Proving Temple's hypothesis for ¹A₁, ³B₁ and ¹B₁ in Li₂⁴⁺ beside two charges −1/2 (regular tetrahedron, R = 0.8 bohr)

Two electrons move in the continuum around fixed point charges: Li(1), Li(2), X(1) and X(2) form a regular tetrahedron of edge R, where R = 0.8. In atomic units Ĥ = h₁ + h₂ + 1/r₁₂, with h = −∇²/2 − 3/r_Li(1) − 3/r_Li(2) + (1/2)/r_X(1) + (1/2)/r_X(2). Energies omit the Coulomb energy among the centres, −4·(3/2)/0.8 + (1/4)/0.8 + 9/0.8 = 4.0625. The point group is C2v, with Li(1) at (0.40, 0, 0.08), Li(2) at (−0.40, 0, 0.08), X(1) at (0, −0.40, −0.48) and X(2) at (0, 0.40, −0.48). In each of the sectors ¹A₁ (totally symmetric), ³B₁ (transforming like x) and ¹B₁, the levels are E₀ ≤ E₁ ≤ …, with each multiplet counted once. How much repulsion must a bound on E₁ keep for Temple's inequality to bound E₀?

Bounds are rounded outwards (lower ones and ρ down, upper ones up). Gaps and widths come from the printed numbers, and the gaps are rounded up.

For a normalized ψ of K symmetrized correlated Gaussians, λ = ⟨Ĥ⟩ is an upper bound and r = (Ĥ − λ)ψ is the residual. If λ < ρ ≤ E₁, then (Ĥ − E₀)(Ĥ − ρ) ≥ 0, which gives Temple's E₀ ≥ λ − ‖r‖²/(ρ − λ). Even with half its kinetic energy, h is certified to stay above −12.6. So with T the electrons' kinetic energy and any s > 0, Ĥ + c ≥ (T + s)/2 for c = 25.2 + s/2. Dividing the product by Ĥ + c discounts the residual's short wavelengths, and gives the weighted bound E₀ ≥ λ − μ(ρ + c)/(ρ − λ) for a certified μ ≥ 2⟨r|(T + s)⁻¹|r⟩. Both norms are rounded up far enough to cover the rounding of λ.

The states of h below −0.63 are counted by the eigenvalues above 1 of its Birman–Schwinger kernel. Expanding that in 2024 Sturmians, with a bound on the rest, shows that eigenvalue number 31 is at most 0.961, so there are only 30: 13×a₁ + 7×b₁ + 7×b₂ + 3×a₂. Gaussian orbitals |i⟩ approximate those, and 2×b₁ + a₂ + 3×a₁ + b₂ more, marked °, allow for correlation. Bounds on their residuals prove h ≥ Σ eᵢ|i⟩⟨i| − 0.63(1 − P), where P projects on all 37. These are the main ones used below, with their radius about the centre of |charge|, their mean inverse distance from each kind of centre (which shows where they sit) and their e:

orbital | √⟨r²⟩ | ⟨1/r_Li(1)⟩ | ⟨1/r_X(1)⟩ | e
1a₁ | 0.590 | 2.31 | 1.27 | −7.831
1b₁ | 0.776 | 2.14 | 1.09 | −5.094
2a₁ | 1.35 | 0.97 | 0.84 | −2.715
3a₁ | 1.7 | 0.80 | 0.77 | −2.322
2b₁ | 2.2 | 0.69 | 0.52 | −1.752
3b₁ | 2.2 | 0.59 | 0.57 | −1.435
6a₁ | 3.0 | 0.47 | 0.44 | −1.271
4b₁ | 4.2 | 0.36 | 0.30 | −0.915
8b₁° | 1.7 | 2.12 | 0.92 | −0.066
15a₁° | 2.1 | 1.39 | 0.91 | 0.112

Without repulsion a configuration has its bare energy, the sum of its e. A state with an electron outside P is only known to lie above −7.831 − 0.63 = −8.461, a ceiling on every bound from these orbitals. Bazley's projection restores part of the repulsion: by Cauchy–Schwarz, 1/r₁₂ is at least the operator that is (Q r₁₂ Q)⁻¹ on a set Q of configurations and 0 elsewhere, so that replacement lowers every level. A bound is set either by an eigenvalue of the matrix inside Q or by something left outside. Q starts from the lowest two configurations. Each later step adds the lowest one outside if that holds the bound down, and otherwise the one that gains most at that step. The first few give a certificate: with their bare energies D on a diagonal and a rounded matrix M ≥ Q r₁₂ Q, completing squares in D + M⁻¹ − x leaves as many negative ones as there are eigenvalues below x. That is done with the exact M⁻¹ and shown rounded, without terms under 0.0005, and rounding M and x can leave it a little below the table's row for the same configurations. The conclusions use each table's last row, and not these short certificates. Each table also shows how far below λ the two bounds on E₀ fall with that ρ, rounded up.

¹A₁ has 16·17/2 (a₁⊗a₁) + 9·10/2 (b₁⊗b₁) + 8·9/2 (b₂⊗b₂) + 4·5/2 (a₂⊗a₂) = 227 configurations. With K = 256 (140 s), λ = −13.9912888, ‖r‖² = 0.349, s = 5, c = 27.7 and μ = 2.92×10⁻⁶.

added to Q | its bare energy | ρ set by | ρ | ρ − λ | Temple gap | weighted gap
nothing |  | 1a₁ 2a₁ | −10.546 | 3.4452888 | 0.102 | 0.0000146
(1a₁)² | −7.831 − 7.831 = −15.662 | 1a₁ 2a₁ | −10.546 | 3.4452888 | 0.102 | 0.0000146
1a₁ 2a₁ | −7.831 − 2.715 = −10.546 | (1b₁)² | −10.188 | 3.8032888 | 0.0918 | 0.0000135
(1b₁)² | −5.094 − 5.094 = −10.188 | 1a₁ 3a₁ | −10.153 | 3.8382888 | 0.0910 | 0.0000134
1a₁ 3a₁ | −7.831 − 2.322 = −10.153 | Q's matrix | −9.757 | 4.2342888 | 0.0825 | 0.0000124
1a₁ 6a₁ | −7.831 − 1.271 = −9.102 | Q's matrix | −9.736 | 4.2552888 | 0.0821 | 0.0000124
1a₁ 15a₁° | −7.831 + 0.112 = −7.719 | Q's matrix | −9.722 | 4.2692888 | 0.0818 | 0.0000123
all 227 |  | Q's matrix | −9.659 | 4.3322888 | 0.0806 | 0.0000122

Dropping the repulsion already gives ρ > λ. For the first three, with x = −9.753:

rows of M | rows of M⁻¹, to four decimals | diagonal of D + M⁻¹ − x
0.744  −0.068  −0.190 | 1.4215  0.0739  0.2767 | −4.4875
−0.068  1.267  0.011 | 0.0739  0.7932  0.0055 | 0.0002
−0.190  0.011  0.973 | 0.2767  0.0055  1.0817 | 0.6467

The quadratic form is about −4.487(v₁ − 0.016v₂ − 0.062v₃)² + 0.664(v₃ + 0.015v₂)² + 0.0012v₂². Outside Q nothing is below 1a₁ 3a₁ at −10.153, so E₁ ≥ −10.153.

³B₁ has 16·9 (a₁⊗b₁) + 8·4 (b₂⊗a₂) = 176 configurations. With K = 128 (40 s), λ = −11.8655978, ‖r‖² = 0.608, s = 5, c = 27.7 and μ = 1.49×10⁻⁵.

added to Q | its bare energy | ρ set by | ρ | ρ − λ | Temple gap | weighted gap
nothing |  | 1a₁ 2b₁ | −9.583 | 2.2825978 | 0.267 | 0.0001183
1a₁ 1b₁ | −7.831 − 5.094 = −12.925 | 1a₁ 2b₁ | −9.583 | 2.2825978 | 0.267 | 0.0001183
1a₁ 2b₁ | −7.831 − 1.752 = −9.583 | 1a₁ 3b₁ | −9.266 | 2.5995978 | 0.234 | 0.0001057
1a₁ 3b₁ | −7.831 − 1.435 = −9.266 | Q's matrix | −9.099 | 2.7665978 | 0.220 | 0.0001002
1a₁ 4b₁ | −7.831 − 0.915 = −8.746 | Q's matrix | −9.088 | 2.7775978 | 0.219 | 0.0000999
1a₁ 8b₁° | −7.831 − 0.066 = −7.897 | Q's matrix | −9.072 | 2.7935978 | 0.218 | 0.0000994
1b₁ 3a₁ | −5.094 − 2.322 = −7.416 | Q's matrix | −9.069 | 2.7965978 | 0.218 | 0.0000993
all 176 |  | Q's matrix | −9.058 | 2.8075978 | 0.217 | 0.0000990

Dropping the repulsion already gives ρ > λ. For the first three, with x = −9.1:

rows of M | rows of M⁻¹, to four decimals | diagonal of D + M⁻¹ − x
1.063  −0.159  0.020 | 0.9516  0.0720  −0.0074 | −2.8734
−0.159  2.097  −0.051 | 0.0720  0.4826  0.0111 | −0.0004
0.020  −0.051  2.088 | −0.0074  0.0111  0.4793 | 0.3133

The quadratic form is about −2.873(v₁ − 0.025v₂ + 0.003v₃)² + 0.313(v₃ + 0.035v₂)² + 0.0010v₂². Outside Q nothing is below 1a₁ 4b₁ at −8.746, so E₁ ≥ −9.1, against the table's −9.099.

¹B₁ has 16·9 (a₁⊗b₁) + 8·4 (b₂⊗a₂) = 176 configurations. With K = 256 (140 s), λ = −11.0686738, ‖r‖² = 0.348, s = 5, c = 27.7 and μ = 5.73×10⁻⁶.

added to Q | its bare energy | ρ set by | ρ | ρ − λ | Temple gap | weighted gap
nothing |  | 1a₁ 2b₁ | −9.583 | 1.4856738 | 0.235 | 0.0000699
1a₁ 1b₁ | −7.831 − 5.094 = −12.925 | 1a₁ 2b₁ | −9.583 | 1.4856738 | 0.235 | 0.0000699
1a₁ 2b₁ | −7.831 − 1.752 = −9.583 | 1a₁ 3b₁ | −9.266 | 1.8026738 | 0.194 | 0.0000586
1a₁ 3b₁ | −7.831 − 1.435 = −9.266 | Q's matrix | −9.082 | 1.9866738 | 0.176 | 0.0000537
1a₁ 8b₁° | −7.831 − 0.066 = −7.897 | Q's matrix | −9.066 | 2.0026738 | 0.174 | 0.0000534
1a₁ 4b₁ | −7.831 − 0.915 = −8.746 | Q's matrix | −9.045 | 2.0236738 | 0.172 | 0.0000529
1b₁ 3a₁ | −5.094 − 2.322 = −7.416 | Q's matrix | −9.038 | 2.0306738 | 0.172 | 0.0000527
all 176 |  | Q's matrix | −9.017 | 2.0516738 | 0.170 | 0.0000522

Dropping the repulsion already gives ρ > λ. For the first three, with x = −9.083:

rows of M | rows of M⁻¹, to four decimals | diagonal of D + M⁻¹ − x
0.683  −0.199  0.026 | 1.5064  0.1432  −0.0153 | −2.3356
−0.199  2.088  −0.051 | 0.1432  0.4928  0.0103 | −0.0072
0.026  −0.051  2.084 | −0.0153  0.0103  0.4803 | 0.2973

The quadratic form is about −2.336(v₁ − 0.061v₂ + 0.007v₃)² + 0.297(v₃ + 0.031v₂)² + 0.0013v₂². Outside Q nothing is below 1a₁ 4b₁ at −8.746, so E₁ ≥ −9.083, against the table's −9.082.

Below, E₀ is enclosed by λ and the smallest gap. Separate Ritz calculations bound E₁ from above. The width of E₀'s enclosure is given relative to the ionization energy (the ion's ground energy, from a separate trial function, less this level's upper bound: −7.829 + 13.991 = 6.162 for ¹A₁, −7.829 + 11.865 = 4.036 for ³B₁, −7.829 + 11.068 = 3.239 for ¹B₁).

sector | leading configurations of E₀ → E₁ (uncertified) | E₀ | width | E₁ | E₁ − E₀
¹A₁ | (1a₁)² (98%) → 1a₁ 2a₁ (89%) | [−13.9913010, −13.9912888] | 0.00020% | [−9.659, −9.619] | [4.332, 4.373]
³B₁ | 1a₁ 1b₁ (over 99%) → 1a₁ 2b₁ (95%) | [−11.8656968, −11.8655978] | 0.0025% | [−9.058, −9.037] | [2.807, 2.829]
¹B₁ | 1a₁ 1b₁ (96%) → 1a₁ 2b₁ (89%) | [−11.0687260, −11.0686738] | 0.0016% | [−9.017, −8.970] | [2.051, 2.099]

The second Ritz value of ψ's Gaussians, −9.440 in ¹A₁, −8.954 in ³B₁ and −8.949 in ¹B₁, is above E₁ and would be a false ρ. The lowest triplet is ³B₁, as the same methods give ³A₁ ≥ −9.749, ³B₂ ≥ −9.747 and ³A₂ ≥ −8.773.